The order of the low levels of B₃¹³⁺ (isosceles triangle with apex angle 90°, R = 0.4 bohr)

Two electrons move in the continuum around fixed nuclei: B(1) and B(3) are each a distance R from B(2), at an angle of 90°, where R = 0.4. In atomic units Ĥ = h₁ + h₂ + 1/r₁₂, with h = −∇²/2 − 5/r_B(1) − 5/r_B(2) − 5/r_B(3). Energies omit the nuclear repulsion, 2·25/0.4 + 25/0.5657 ≈ 169.19. The point group is C2v, with B(1) at (0, 0.28, −0.09), B(2) at (0, 0, 0.19) and B(3) at (0, −0.28, −0.09). Levels are numbered 1¹A₁, 2¹A₁, … in each sector. How much of their order can be proved?

Bounds are rounded outwards (lower ones down, upper ones up). Gaps come from the printed numbers.

The states of h below −5.7 are counted by the eigenvalues above 1 of its Birman–Schwinger kernel. Expanding that in 1950 Sturmians, with a bound on the rest, shows that eigenvalue number 30 is at most 0.957, so there are only 29: 12×a₁ + 7×b₂ + 7×b₁ + 3×a₂. Gaussian orbitals |i⟩ approximate those, and 4×a₁ + 2×b₂ + a₂ + 2×b₁ more allow for correlation. Bounds on their residuals prove h ≥ Σ eᵢ|i⟩⟨i| − 5.7(1 − P), where P projects on all 38. These are the main ones used below, with their radius about the centre of charge, their mean inverse distance from each kind of centre (which shows where they sit) and their e:

orbital | √⟨r²⟩ | ⟨1/r_B(1)⟩ | ⟨1/r_B(2)⟩ | e
1a₁ | 0.308 | 3.29 | 4.54 | −40.230
1b₂ | 0.416 | 3.88 | 2.45 | −29.049
2a₁ | 0.430 | 2.75 | 3.92 | −25.026
1b₁ | 0.531 | 2.03 | 2.27 | −19.574
3a₁ | 0.72 | 1.71 | 2.06 | −16.146
4a₁ | 0.71 | 2.00 | 1.60 | −14.083
2b₂ | 0.73 | 1.75 | 1.80 | −13.274
1a₂ | 0.78 | 1.59 | 1.49 | −12.200
3b₂ | 0.96 | 1.50 | 1.27 | −11.876

Without repulsion a configuration has its bare energy, the sum of its e. A state with an electron outside P is only known to lie above −40.230 − 5.7 = −45.930, a ceiling on every bound from these orbitals. Bazley's projection restores part of the repulsion: by Cauchy–Schwarz, 1/r₁₂ is at least the operator that is (Q r₁₂ Q)⁻¹ on a set Q of configurations and 0 elsewhere, so that replacement lowers every level. Here Q holds all 1444 products, and the true Ĥ in the same space gives upper bounds (46 s). Each gap is relative to the level's distance below the one-electron ion at −40.208.

level | leading configuration (uncertified) | its bare energy | lower | upper | gap
1¹A₁ | (1a₁)² over 99% | −40.230 − 40.230 = −80.460 | −77.441 | −77.211 | 0.62%
1³B₂ | 1a₁ 1b₂ over 99% | −40.230 − 29.049 = −69.279 | −67.307 | −67.225 | 0.30%
1¹B₂ | 1a₁ 1b₂ over 99% | −40.230 − 29.049 = −69.279 | −66.306 | −66.008 | 1.2%
1³A₁ | 1a₁ 2a₁ over 99% | −40.230 − 25.026 = −65.256 | −63.216 | −63.133 | 0.36%
2¹A₁ | 1a₁ 2a₁ 98% | −40.230 − 25.026 = −65.256 | −62.371 | −62.088 | 1.3%
1³B₁ | 1a₁ 1b₁ over 99% | −40.230 − 19.574 = −59.804 | −57.948 | −57.884 | 0.36%
1¹B₁ | 1a₁ 1b₁ 99% | −40.230 − 19.574 = −59.804 | −57.591 | −57.436 | 0.90%
3¹A₁ | (1b₂)² 94% | −29.049 − 29.049 = −58.098 | −55.675 | −55.416 | 1.7%
2³A₁ | 1a₁ 3a₁ 99% | −40.230 − 16.146 = −56.376 | −54.833 | −54.780 | 0.36%
4¹A₁ | 1a₁ 3a₁ 95% | −40.230 − 16.146 = −56.376 | −54.566 | −54.421 | 1.0%
3³A₁ | 1a₁ 4a₁ 99% | −40.230 − 14.083 = −54.313 | −52.782 | −52.690 | 0.74%
5¹A₁ | 1a₁ 4a₁ 95% | −40.230 − 14.083 = −54.313 | −52.656 | −52.467 | 1.5%
2³B₂ | 1b₂ 2a₁ 96% | −29.049 − 25.026 = −54.075 | −52.203 | −52.117 | 0.72%
2¹B₂ | 1a₁ 2b₂ 66% | −40.230 − 13.274 = −53.504 | −52.165 | −52.077 | 0.74%
3³B₂ | 1a₁ 2b₂ 95% | −40.230 − 13.274 = −53.504 | −51.979 | −51.888 | 0.78%
3¹B₂ | 1b₂ 2a₁ 65% | −29.049 − 25.026 = −54.075 | −51.458 | −51.153 | 2.8%
1³A₂ | 1a₁ 1a₂ 99% | −40.230 − 12.200 = −52.430 | −51.028 | −50.947 | 0.75%
1¹A₂ | 1a₁ 1a₂ 98% | −40.230 − 12.200 = −52.430 | −51.001 | −50.901 | 0.94%
4³B₂ | 1a₁ 3b₂ 99% | −40.230 − 11.876 = −52.106 | −50.899 | −50.847 | 0.49%
4¹B₂ | 1a₁ 3b₂ 96% | −40.230 − 11.876 = −52.106 | −50.807 | −50.708 | 0.94%

The same calculation puts every other level at −50.427 or above, so exactly 11·1 + 9·3 = 38 states lie lower, counting each level's spin and spatial degeneracy. The proved order is 1¹A₁ < 1³B₂ < 1¹B₂ < 1³A₁ < 2¹A₁ < 1³B₁ < 1¹B₁ < 3¹A₁ < 2³A₁ < 4¹A₁ < 3³A₁ < 5¹A₁ < {2³B₂, 2¹B₂} < 3³B₂ < 3¹B₂ < {1³A₂, 1¹A₂} < 4³B₂ < 4¹B₂, with overlapping enclosures in braces. Repulsion puts 3³B₂ below 3¹B₂, although 1a₁ 2b₂ starts 0.571 above 1b₂ 2a₁.

Separate Temple–Lehmann bounds with correlated Gaussians narrow 1¹A₁ to [−77.2199216, −77.2198582], 1³B₂ to [−67.2295607, −67.2294818] and 1¹B₂ to [−66.022422, −66.022316].

Where one configuration makes up at least half of both a triplet and a singlet of the same symmetry, the best of these enclosures test Hund's rule. The means are those of the pure configuration in each spin:

configuration | levels | ⟨r₁₂⟩ | ⟨1/r₁₂⟩ | singlet − triplet | lower level
1a₁ 1b₂ | 1³B₂, 1¹B₂ | 0.563, 0.397 | 2.02, 3.32 | [1.2070598, 1.2072447] | triplet
1a₁ 2a₁ | 1³A₁, 2¹A₁ | 0.546, 0.423 | 2.10, 3.26 | [0.762, 1.128] | triplet
1a₁ 1b₁ | 1³B₁, 1¹B₁ | 0.605, 0.531 | 1.92, 2.42 | [0.293, 0.512] | triplet
1a₁ 3a₁ | 2³A₁, 4¹A₁ | 0.730, 0.707 | 1.60, 1.99 | [0.214, 0.412] | triplet
1a₁ 4a₁ | 3³A₁, 5¹A₁ | 0.731, 0.723 | 1.61, 1.79 | [0.034, 0.315] | triplet
1b₂ 2a₁ | 2³B₂, 3¹B₂ | 0.596, 0.512 | 1.93, 2.65 | [0.659, 1.050] | triplet
1a₁ 2b₂ | 3³B₂, 2¹B₂ | 0.732, 0.723 | 1.62, 1.77 | [−0.277, −0.098] | singlet
1a₁ 1a₂ | 1³A₂, 1¹A₂ | 0.788, 0.783 | 1.49, 1.58 | [−0.054, 0.127] | undecided
1a₁ 3b₂ | 4³B₂, 4¹B₂ | 0.952, 0.947 | 1.25, 1.40 | [0.040, 0.191] | triplet